Bounds on the charge dispersion of a superconducting island with Josephson energy 20 cos φ − 10 cos 3φ

A superconducting island has H = 4(n − g)² + V in units of its charging energy e²/2C, with V = 20 cos φ − 10 cos 3φ. The phase φ has period 2π, and n = −i d/dφ counts Cooper pairs, with no cut-off. The offset charge is g. V has local minima of −21.5 at φ ≈ ±2.27; a local minimum of 10.0 at φ = 0; a local maximum of −10.0 at φ = π; local maxima of 21.5 at φ ≈ ±0.869. Bound the charge dispersion, Δ, which is the ground energy at g = ½ minus that at g = 0.

Bounds, including derived ones, are rounded outwards (lower ones down, upper ones up). The relative width of Δ's interval comes from the printed numbers.

Gauging g away makes ψ periodic at g = 0 and antiperiodic at g = ½. Let E₀ be the lowest periodic level, and E₊ and E₋ the lowest even and odd antiperiodic ones, so that Δ = min(E₊, E₋) − E₀. In z = cos φ, V = −40z³ + 50z. Each of these states has the sign of a known function G, so μₜ = ∫zᵗ Gψ dφ are moments of a positive measure (Handy and Bessis). Write (H − E)Gh = GR, with primes for d/dz. Then ∫GRψ = 0 for h = zᵗ is their recursion, and their Hankel minors are nonnegative.
For E₀, with G = 1 and μ₀ = 1:
  R = (4z² − 4)h″ + 4zh′ + (−40z³ + 50z − E)h
  −40μₜ₊₃ + 50μₜ₊₁ + [4t² − E]μₜ − 4t(t − 1)μₜ₋₂ = 0
  μ₃ = −0.025E + 1.25μ₁
  μ₄ = 0.1μ₁ − 0.025Eμ₁ + 1.25μ₂
  μ₅ = (−32 − 5E + 250μ₁ + 64μ₂ − 4Eμ₂)/160
  μ₂μ₄ − μ₃² = (−E² + 100Eμ₁ − 2500μ₁² + 160μ₁μ₂ − 40Eμ₁μ₂ + 2000μ₂²)/1600 ≥ 0
For E₊, with G = cos(φ/2) and μ₀ = 1:
  R = (4z² − 4)h″ + (8z − 4)h′ + (−40z³ + 50z + 1 − E)h
  −40μₜ₊₃ + 50μₜ₊₁ + [(2t + 1)² − E]μₜ − 4tμₜ₋₁ − 4t(t − 1)μₜ₋₂ = 0
  μ₃ = 0.025 − 0.025E + 1.25μ₁
  μ₄ = −0.1 + 0.225μ₁ − 0.025Eμ₁ + 1.25μ₂
  μ₅ = (−27 − 5E + 218μ₁ + 100μ₂ − 4Eμ₂)/160
  μ₂μ₄ − μ₃² = (−1 + 2E − E² − 100μ₁ + 100Eμ₁ − 160μ₂ − 2500μ₁² + 360μ₁μ₂ − 40Eμ₁μ₂ + 2000μ₂²)/1600 ≥ 0
For E₋, with G = sin(φ/2) and μ₀ = 1:
  R = (4z² − 4)h″ + (8z + 4)h′ + (−40z³ + 50z + 1 − E)h
  −40μₜ₊₃ + 50μₜ₊₁ + [(2t + 1)² − E]μₜ + 4tμₜ₋₁ − 4t(t − 1)μₜ₋₂ = 0
  μ₃ = 0.025 − 0.025E + 1.25μ₁
  μ₄ = 0.1 + 0.225μ₁ − 0.025Eμ₁ + 1.25μ₂
  μ₅ = (−27 − 5E + 282μ₁ + 100μ₂ − 4Eμ₂)/160
  μ₂μ₄ − μ₃² = (−1 + 2E − E² − 100μ₁ + 100Eμ₁ + 160μ₂ − 2500μ₁² + 360μ₁μ₂ − 40Eμ₁μ₂ + 2000μ₂²)/1600 ≥ 0

An h with R > 0 contradicts this, and so excludes E. For G = 1 and E = −12.5,
  h = −z⁵ + 200z⁴ − 100z³ − 230z² + 340z − 110
  h′ = −5z⁴ + 800z³ − 300z² − 460z + 340
  h″ = −20z³ + 2400z² − 600z − 460
  R = 40z⁸ − 8000z⁷ + 3950z⁶ + 19087.5z⁵ − 3300z⁴ − 11870z³ + 845z² + 2510z + 465
R is positive for −1 < z < 1, with minimum 39 at z ≈ −0.285. Here h changes sign at z ≈ 0.482. Kept only where h < 0, so that hR < 0, the test function is a trial state of energy below E, so E₀ < −12.5.
For G = sin(φ/2) and E = −14.4,
  h = z³ + 0.6z² − 0.7z + 0.6
  h′ = 3z² + 1.2z − 0.7
  h″ = 6z + 1.2
  R = −40z⁶ − 24z⁵ + 78z⁴ + 69.4z³ + 0.64z² − 5.58z + 1.64
R is positive for −1 < z < 1, with minimum 0.11 at z ≈ −0.701. As h > 0 too, the local energy E + R/h exceeds E, and E₋ > −14.4 (Barta).
The table has the best bounds found as more moments are used, each with an exactly checked h. Diagonalization guides the search for E.

moments up to | E₀ | E₊ | E₋ | Δ | seconds
z⁴ | [−20.2, 0.1] | [−15.5, 21.2] | [−20.1, −6.3] | ≤ 13.9 | 0.1
z⁶ | [−14.9, −8.4] | [−10.6, 2.4] | [−14.1, −10.3] | ≤ 4.6 | 0.09
z⁸ | [−13.9, −12.7] | [−7.45, −6.92] | [−13.71, −12.94] | ≤ 0.96 | 0.1
z¹⁰ | [−13.299, −13.266] | [−7.22, −7.08] | [−13.296, −13.268] | ≤ 0.031 | 0.1
z¹² | [−13.2870, −13.2778] | [−7.1462, −7.136] | [−13.2830, −13.2797] | ≤ 0.0073 | 0.2
z¹⁶ | [−13.2824261, −13.2824176] | [−7.142094, −7.142070] | [−13.2815291, −13.2815271] | [0.0008885, 0.0008990] | 0.3
z²⁰ | [−13.282421832, −13.282421818] | [−7.142081077, −7.142081070] | [−13.281528094, −13.281528085] | [0.000893724, 0.000893747] | 0.4

The last interval for Δ has a width of 2.6×10⁻⁵ times its midpoint. At g = ½ the ground state is odd about φ = 0 in this gauge, and the first excitation energy lies in [6.139447008, 6.139447024].

The same method gives Δ as the capacitance is scaled, with V and the unit of energy kept. The factor 3 was not tried, as diagonalization gives too small a Δ there.

factor | Δ
0.5 | [0.0263242, 0.0263255]
1 | [0.000893724, 0.000893747]
2 | [0.00000944006, 0.00000944087]